The ground-state spin of Cu₁₂ as a 12-site fragment of the triangular lattice

All 12 sites are Cu²⁺ (s = 1/2). H = Σ J Sᵢ·Sⱼ over 19 bonds (model values, cm⁻¹):
J = 60 on the path 4–5–…–9, 1–4, 1–5, 2–3, 2–6, 2–7, 3–7, 3–8, 5–10, 6–10, 6–11, 7–11, 8–12, 9–12, 10–11
Without diagonalizing, which total spin from 0 to 6 has the least energy E(S)? M is the total Sᶻ.

Bounds are rounded outwards (lower ones down, upper ones up). Differences and the percentage come from the printed bounds.

Lieb–Mattis fails on the loop 1–4–5–1, with its 3 antiferromagnetic bonds. A best collinear state turns 3, 4, 6, 7, 9, 10 down and frustrates 1–5, 3–7, 6–7, 6–10, 8–12, for an energy −285 + 2×75 = −135 and |M| = 0. Others tie with it at |M| = 1 and 2.

S(A) sums the spins on the sites A, and a ⊗ b → c gives the sizes of two spins and of their sum. In a coupled state Sᵢ acts as gᵢS(A) (projection theorem), with g = 1 at first. Joining A to B adds the energy K times the product S(A)·S(B), where K = Σ J gᵢgⱼ over the bonds between them:
  Align S(2,8) to 1: g = 1/2.
  Align S(3,7) to 1: g = 1/2, inner bonds 60×0.25 = 15.
  Align S(5,11) to 1: g = 1/2.
  Align S(6,10) to 1: g = 1/2, inner bonds 60×0.25 = 15.
  S(5,11) with S(6,10), 1 ⊗ 1 → 0: product (0 − 2 − 2)/2 = −2, K = 4×60×(1/2)×(1/2) = 60, energy −120.
  S₉ with S₁₂, 1/2 ⊗ 1/2 → 0: product (0 − 0.75 − 0.75)/2 = −0.75, K = 60, energy −45.
  S₁ with S₄, 1/2 ⊗ 1/2 → 0: product (0 − 0.75 − 0.75)/2 = −0.75, K = 60, energy −45.
  S(2,8) with S(3,7), 1 ⊗ 1 → 0: product (0 − 2 − 2)/2 = −2, K = 4×60×(1/2)×(1/2) = 60, energy −120.
So min E ≤ 2×15 − 2×120 − 2×45 = −300, with S = 0. A matrix-product state certifies E(0) ≤ −308.79. Any sector with a lower bound above that is out.

Split H − 108M into solvable pieces, whose minima add up to a lower bound. M′ is a piece's own M:
  12 S₁·S₄ − 12M′ is least at 1/2 ⊗ 1/2 → 0: 12×(−0.75) − 12×0 = −9; likewise S₉·S₁₂
  40 S₂·S₃ − 40M′ is least at 1/2 ⊗ 1/2 → 0: 40×(−0.75) − 40×0 = −30; likewise S₁₀·S₁₁
  4 S₂·S₆ − 4M′ is least at 1/2 ⊗ 1/2 → 0: 4×(−0.75) − 4×0 = −3; likewise S₇·S₁₁
  8 S₂·S(3,6) − 12M′ is least at 1/2 ⊗ 1 → 1/2: 8×(−1) − 12×(1/2) = −14; likewise S₁₁·S(7,10)
  12 S₅·S(1,4,10) − 24M′ is least at 1/2 ⊗ 3/2 → 1: 12×(−1.25) − 24×1 = −39; likewise S₈·S(3,9,12)
  12 S₆·S(2,5,11) is least at 1/2 ⊗ 3/2 → 1: 12×(−1.25) = −15; likewise S₇·S(2,8,11)
  24 S(1,4,5)² − 72M′ is least at spin 1/2: 24×0.75 − 72×(1/2) = −18; likewise S(8,9,12)²
  6 S(2,3,7)² − 18M′ is least at spin 1/2: 6×0.75 − 18×(1/2) = −4.5; likewise S(6,10,11)²
  15 S(2,6,7)² − 28M′ is least at spin 1/2: 15×0.75 − 28×(1/2) = −2.75; likewise S(6,7,11)²
  24 S(3,7,8)² − 12M′ is least at spin 1/2: 24×0.75 − 12×(1/2) = 12; likewise S(5,6,10)²
  6 S(2,11)·S(6,7) − 6M′ is least at 1 ⊗ 1 → 0: 6×(−2) − 6×0 = −12
Bonds in several pieces get their full J: 48 + 12 = 60 on 1–4, 1–5, 3–7, 3–8, 5–6; 40 + 12 + 8 = 60 on 2–3; 30 + 12 + 8 + 6 + 4 = 60 on 2–6; 30 + 2×12 + 6 = 60 on 2–7; 2×30 = 60 on 6–7 (and bonds equivalent by symmetry). The pieces' fields total 72 + 24 + 12 = 108 on 1, 4, 5, 8, 9, 12; 40 + 28 + 18 + 12 + 6 + 4 = 108 on 2, 11; 40 + 24 + 18 + 2×12 = 106 on 3, 10; 2×28 + 18 + 2×12 + 6 + 4 = 108 on 6, 7. The field missing on single spins costs at most 2×2×(1/2) = 2. Subtract the squares' s(s+1) terms, 310.5. The sum is −2×9 − 2×30 − 2×3 − 2×14 − 2×39 − 2×15 − 2×18 − 2×4.5 − 2×2.75 + 2×12 − 12 − 2 − 310.5 = −571, so at M = S, E(S) ≥ −571 + 108S. That reaches −308.79 at S ≈ 2.43, and excludes S ≥ 3.

A moment bound minimizes ⟨H⟩ requiring only ⟨O†O⟩ ≥ 0 for spin polynomials O of a given degree (at degree 3, scalars and vectors on connected sites), and that S² acts as S(S+1) in the moments used. Optimality adds two facts about a sector's lowest state: ⟨[H, Sᵢ·Sⱼ×Sₖ]⟩ = 0, and ⟨[O, [H, O]]⟩ ≥ 0 for O = Σ c Sᵢ·Sⱼ. Certified bounds on E(S) (costs are for S = 0), with a dash where one wasn't run:
S | multiplets | degree 1 (26 moments, <0.1 s) ≥ | degree 2 (430, 0.3 s) ≥ | + optimality (430, 0.6 s) ≥ | + degree 3 (1078, 2 s) ≥ | trial ≤
0 | 132 | −455.59 | −308.93 | −308.82 | −308.80 | −308.79
1 | 297 | −463.16 | −287.50 | −285.76 | −279.27 | −276.02
2 | 275 | −444.49 | −253.19 | – | – | –
The spins not listed are already excluded.

Degree 1 removes none; degree 2 removes S = 1 and 2. E(0) is enclosed to 0.01 cm⁻¹ (0.0032% of 308.79). So the ground state has S = 0. The lowest level of another spin lies between −279.27 + 308.79 = 29.52 and −276.02 + 308.8 = 32.78 cm⁻¹ higher.

Uncertified, symmetrized ⟨Sᵢ·Sⱼ⟩ at S = 0 in the last relaxation (trial state in brackets), for one bond of each symmetry class: −0.75 (−0.75) on 1–4, 0.00 (0.00) on 1–5, −0.46 (−0.46) on 2–3, −0.26 (−0.26) on 2–6, −0.43 (−0.43) on 2–7, 0.24 (0.24) on 3–7, −0.50 (−0.50) on 3–8, −0.47 (−0.47) on 5–6, 0.13 (0.13) on 6–7.